Lower bounds from smaller clusters, for charges (−3, +1, −1, +3) of masses (5, 3, 1.5, 1)

Four point charges move in continuous three-dimensional space, with H = Σ pᵢ²/2mᵢ + Σᵢ<ⱼ qᵢqⱼ/rᵢⱼ and ħ = 1. Particles 1 to 4 have charges −3, +1, −1, +3 and masses 5, 3, 1.5, 1. E is the bottom of the spectrum, at zero total momentum. Labels such as 12 name groups of particles. Bound E by splitting H.

Bounds are rounded outwards (lower ones down, upper ones up). Gaps, and percentages of them, come from the printed numbers.

If H is split into pieces, E is at least the sum of their ground energies. An attraction −g/r with kinetic energy νk²/2, where the momentum k is conjugate to the separation, has the ground energy −g²/(2ν). An isolated pair has ν = 1/mᵢ + 1/mⱼ:
attracting pairs | g | ν | energy alone
12 | 3 | 8/15 | −8.438
14 | 9 | 1.2 | −33.75
23 | 1 | 1 | −0.5
34 | 3 | 5/3 | −2.7

Drop the repulsions (13, 24) and divide each particle's kinetic energy equally among its attractions. Rounded down, the pairs get ν₁₂ = 4/15; ν₁₄ = 0.6; ν₂₃ = 0.5; ν₃₄ = 5/6, so E ≥ −½[9/(4/15) + 81/0.6 + 1/0.5 + 9/(5/6)] ≥ −90.78. Better, particle 1 gives 0.25 to 12 and 0.75 to 14; 2 gives all to 12; 3 gives 0.25 to 23 and 0.75 to 34; 4 gives all to 14. Then ν₁₂ = 0.3833; ν₁₄ = 1.15; ν₂₃ = 1/6; ν₃₄ = 0.5, and E ≥ −½[9/0.3833 + 81/1.15 + 1/(1/6) + 9/0.5] ≥ −58.96.

At zero total momentum p₁ can be eliminated, and any combination Σcₙpₙ with cⱼ − cᵢ = 1 (and c₁ = 0) is conjugate to the separation of i and j. A semidefinite program picks
k₁₂ = p₂ + 0.315p₃ + 0.091p₄, ν₁₂ = 0.488
k₁₄ = 0.143p₂ + 0.252p₃ + p₄, ν₁₄ = 1.172
k₂₃ = −0.233p₂ + 0.767p₃ + 0.024p₄, ν₂₃ = 0.279
k₃₄ = −0.077p₂ − 0.835p₃ + 0.165p₄, ν₃₄ = 0.83
To three decimals, Σνk² is 0.532p₂² + 0.866p₃² + 1.199p₄² + 0.399p₂·p₃ + 0.4p₂·p₄ + 0.4p₃·p₄, and twice the kinetic energy is 0.533p₂² + 0.867p₃² + 1.2p₄² + 0.4p₂·p₃ + 0.4p₂·p₄ + 0.4p₃·p₄. Unrounded, the latter minus the former is positive semidefinite. So E ≥ −½[9/0.488 + 81/1.172 + 1/0.279 + 9/0.83] ≥ −51.00.

A triple can also keep part of a repulsion. Each takes a positive part of the kinetic form, which fixes its three ν (rounded here, with their shares of the isolated values; the rest of each is spent in triples that lack that pair). Its energy is at least inf (hφ)/φ for its Hamiltonian h and any φ > 0 (Barta). Here log φ is a polynomial of 255 terms in compactified distances, and Bernstein expansions verify the infimum. With optimized shares:
124: potential −3/r₁₂ − 4.23/r₁₄ + 3/r₂₄, with ν₁₂ = 0.4374 (82%), ν₁₄ = 0.5626 (47%), ν₂₄ = 0.5761 (43%). Its pair 14 alone would have −15.90, and the triple is above −15.968.
123: potential −0.06/r₂₃, with ν₁₂ = 0.00450 (0.84%), ν₂₃ = 0.05826 (5.8%), ν₁₃ = 0.03037 (3.5%). With one attraction only, the hydrogenic formula in the unrounded ν puts it above −0.0309.
234: potential −0.94/r₂₃, with ν₂₃ = 0.9128 (91%), ν₃₄ = 0.4745 (28%), ν₂₄ = 0.0710 (5.3%). With one attraction only, the hydrogenic formula in the unrounded ν puts it above −0.485.
134: potential −4.77/r₁₄ − 3/r₃₄ + 3/r₁₃, with ν₁₄ = 0.6374 (53%), ν₃₄ = 0.7273 (44%), ν₁₃ = 0.0633 (7.3%). Its pair 14 alone would have −17.85, and the triple is above −17.897.
So E ≥ −15.968 − 0.0309 − 0.485 − 17.897 ≥ −34.39.

From above, the separately calculated fragments 14 + 23 give E ≤ −34.25, which 200 correlated Gaussians don't improve. Relative to that energy:
pieces | E ≥ | gap | seconds
pairs, equal shares | −90.78 | 165% | –
pairs, tuned shares | −58.96 | 72% | –
pairs, mixed momenta | −51.00 | 49% | 0.03
triples | −34.39 | 0.41% | 31
Thus −34.39 ≤ E ≤ −34.25, from the row for triples. Triples close 99% of the gap that pairs leave.

The rest is uncertified. The triples' own trial energies add up to −34.27, so up to about 86% of their gap comes from bounding them, and the rest from the splitting. With the repulsions dropped, the best triples would give about −50.4. The last column is the loss, relative to |E|, of the best splitting without that triple and its copies.
triple | loss without it
124 | 25%
123 | under 0.5%
234 | under 0.5%
134 | 14%